Uncertainty principles compared for a quadratic-plus-quartic potential in three dimensions

(a) A particle in three dimensions has H = −∇² + V with V = r⁴ − r²/4 (ħ²/2m = 1). E₀ is its lowest energy with angular momentum ℓ = 1. Find which inequalities for the kinetic energy T bound E₀, and how well.
(b) As in (a), with V = r⁴ − 2r².
(c) As in (a), with V = r⁴ − 4r².

Bounds are rounded outwards (lower ones down, upper ones up). Gaps and percentages come from the rounded numbers as printed.

(a) Writing ψ = rYf(r), with Y a spherical harmonic, makes f a radial function in 5 dimensions, with ∇²f = f″ + 4f′/r and weight r⁴.

The radial field r^q has divergence (q + 4)r^(q − 1), so Cauchy–Schwarz gives 4T⟨r^(2q)⟩ ≥ (q + 4)²⟨r^(q − 1)⟩². The power means ⟨r^k⟩^(1/k) grow with k.

Hardy, q = −1. T ≥ (9/4)⟨1/r²⟩, so H ≥ U = r⁴ − r²/4 + 9/(4r²), and
  r²(U − 143/48) = r⁶ − r⁴/4 − 143r²/48 + 9/4 = (r² − 13/12)²(r² + 23/12) + 1/1728 ≥ 0
gives E₀ ≥ 143/48 > 2.9791.

Coulomb, q = 0. With s = 1/⟨1/r⟩, T ≥ 4/s². But ⟨r²⟩ ≥ s² points the wrong way for −r²/4, so the minimum of s⁴ − s²/4 + 4/s², about 4.442, is not shown to be a bound.

Heisenberg, q = 1. With s = √⟨r²⟩, T ≥ 25/(4s²), while ⟨r⁴⟩ ≥ s⁴ and ⟨r²⟩ = s². So ⟨H⟩ ≥ F = s⁴ − s²/4 + 25/(4s²), and
  s²(F − 6) = s⁶ − s⁴/4 − 6s² + 25/4 = (s² − 3/2)²(s² + 11/4) + 1/16 ≥ 0
gives E₀ ≥ 6.

Upper bound. The mean energy of any trial state is at least E₀. The state f = e^(−ar²/2) has ⟨rⁿ⁺²⟩/⟨rⁿ⟩ = (n + 5)/(2a), and kinetic energy 5a/2. So ⟨H⟩ = 5a/2 + 35/(4a²) − 5/(8a), which has a minimum near a = 1.87, and a = 2 gives E₀ ≤ 5 + 35/16 − 5/16 = 55/8 = 6.875.

A more flexible state does better. Take f = (1 + 2r²/3)φ with φ = e^(−5r²/4), so that f′/φ = −5r³/3 − 7r/6. Averaging over the normalized φ², ⟨rⁿ⁺²⟩/⟨rⁿ⟩ = (n + 5)/5, so ⟨r²⟩ = 1, ⟨r⁴⟩ = 7/5, ⟨r⁶⟩ = 63/25 and ⟨r⁸⟩ = 693/125. Then
  norm = ⟨4r⁴/9 + 4r²/3 + 1⟩ = 28/45 + 4/3 + 1 = 133/45
  kinetic = ⟨25r⁶/9 + 35r⁴/9 + 49r²/36⟩ = 7 + 49/9 + 49/36 = 497/36
  potential = ⟨4r⁸/9 + 11r⁶/9 + 2r⁴/3 − r²/4⟩ = 308/125 + 77/25 + 14/15 − 1/4 = 9341/1500
and E₀ ≤ (497/36 + 9341/1500)/(133/45) = 22537/3325 < 6.7781.

So 6.0000 ≤ E₀ ≤ 6.7781, a gap of 11% of the height above the bottom of the well (6.79). Numerically (uncertified) E₀ ≈ 6.77089. On the same scale the lower bounds 2.9791 and 6.0000 miss it by 56% and 11%, and the upper bounds 6.8750 and 6.7781 by 1.5% and 0.11%.

(b) Hardy, q = −1. T ≥ (9/4)⟨1/r²⟩, so H ≥ U = r⁴ − 2r² + 9/(4r²), and
  r²(U − 3/4) = r⁶ − 2r⁴ − 3r²/4 + 9/4 = (r² − 3/2)²(r² + 1) ≥ 0
gives E₀ ≥ 3/4 = 0.75.

Coulomb, q = 0. With s = 1/⟨1/r⟩, T ≥ 4/s². But ⟨r²⟩ ≥ s² points the wrong way for −2r², so the minimum of s⁴ − 2s² + 4/s², about 1.843, is not shown to be a bound.

Heisenberg, q = 1. With s = √⟨r²⟩, T ≥ 25/(4s²), while ⟨r⁴⟩ ≥ s⁴ and ⟨r²⟩ = s². So ⟨H⟩ ≥ F = s⁴ − 2s² + 25/(4s²), and
  s²(F − 46/15) = s⁶ − 2s⁴ − 46s²/15 + 25/4 = s²(s² − 2)² + 2(s² − 53/30)² + 7/900 ≥ 0
gives E₀ ≥ 46/15 > 3.066.

Upper bound. The state f = e^(−ar²/2) has ⟨rⁿ⁺²⟩/⟨rⁿ⟩ = (n + 5)/(2a), and kinetic energy 5a/2. So ⟨H⟩ = 5a/2 + 35/(4a²) − 5/a, which has a minimum near a = 1.57, and a = 3/2 gives E₀ ≤ 15/4 + 35/9 − 10/3 = 155/36 < 4.306.

A more flexible state does better. Take f = (1 + r²)φ with φ = e^(−9r²/8), so that f′/φ = −9r³/4 − r/4. Averaging over the normalized φ², ⟨rⁿ⁺²⟩/⟨rⁿ⟩ = 2(n + 5)/9, so ⟨r²⟩ = 10/9, ⟨r⁴⟩ = 140/81, ⟨r⁶⟩ = 280/81 and ⟨r⁸⟩ = 6160/729. Then
  norm = ⟨r⁴ + 2r² + 1⟩ = 140/81 + 20/9 + 1 = 401/81
  kinetic = ⟨81r⁶/16 + 9r⁴/8 + r²/16⟩ = 35/2 + 35/18 + 5/72 = 1405/72
  potential = ⟨r⁸ − 3r⁴ − 2r²⟩ = 6160/729 − 140/27 − 20/9 = 760/729
and E₀ ≤ (1405/72 + 760/729)/(401/81) < 4.153.

So 3.066 ≤ E₀ ≤ 4.153, a gap of 21% of the height above the bottom of the well (5.13). Numerically (uncertified) E₀ ≈ 4.1342. On the same scale the lower bounds 0.750 and 3.066 miss it by 66% and 21%, and the upper bounds 4.306 and 4.153 by 3.3% and 0.37%.

(c) Hardy, q = −1. T ≥ (9/4)⟨1/r²⟩, so H ≥ U = r⁴ − 4r² + 9/(4r²), and
  r²(U + 3) = r⁶ − 4r⁴ + 3r² + 9/4 = r²(r² − 7/3)² + (2/3)(r² − 11/6)² + 1/108 ≥ 0
gives E₀ ≥ −3.

Coulomb, q = 0. With s = 1/⟨1/r⟩, T ≥ 4/s². But ⟨r²⟩ ≥ s² points the wrong way for −4r², so the minimum of s⁴ − 4s² + 4/s², about −2.175, is not shown to be a bound.

Heisenberg, q = 1. With s = √⟨r²⟩, T ≥ 25/(4s²), while ⟨r⁴⟩ ≥ s⁴ and ⟨r²⟩ = s². So ⟨H⟩ ≥ F = s⁴ − 4s² + 25/(4s²), and
  s²(F + 5/4) = s⁶ − 4s⁴ + 5s²/4 + 25/4 = (s² − 5/2)²(s² + 1) ≥ 0
gives E₀ ≥ −5/4 = −1.25.

Upper bound. The state f = e^(−ar²/2) has ⟨rⁿ⁺²⟩/⟨rⁿ⟩ = (n + 5)/(2a), and kinetic energy 5a/2. So ⟨H⟩ = 5a/2 + 35/(4a²) − 10/a, which has a minimum near a = 1.26, and a = 4/3 gives E₀ ≤ 10/3 + 315/64 − 15/2 = 145/192 < 0.76.

A more flexible state does better. Take f = (1 + 4r²)φ with φ = e^(−r²), so that f′/φ = 6r − 8r³. Averaging over the normalized φ², ⟨rⁿ⁺²⟩/⟨rⁿ⟩ = (n + 5)/4, so ⟨r²⟩ = 5/4, ⟨r⁴⟩ = 35/16, ⟨r⁶⟩ = 315/64 and ⟨r⁸⟩ = 3465/256. Then
  norm = ⟨16r⁴ + 8r² + 1⟩ = 35 + 10 + 1 = 46
  kinetic = ⟨64r⁶ − 96r⁴ + 36r²⟩ = 315 − 210 + 45 = 150
  potential = ⟨16r⁸ − 56r⁶ − 31r⁴ − 4r²⟩ = 3465/16 − 2205/8 − 1085/16 − 5 = −1055/8
and E₀ ≤ (150 − 1055/8)/46 = 145/368 < 0.40.

So −1.25 ≤ E₀ ≤ 0.40, a gap of 38% of the height above the bottom of the well (4.32). Numerically (uncertified) E₀ ≈ 0.322. On the same scale the lower bounds −3.00 and −1.25 miss it by 77% and 36%, and the upper bounds 0.76 and 0.40 by 10% and 1.8%.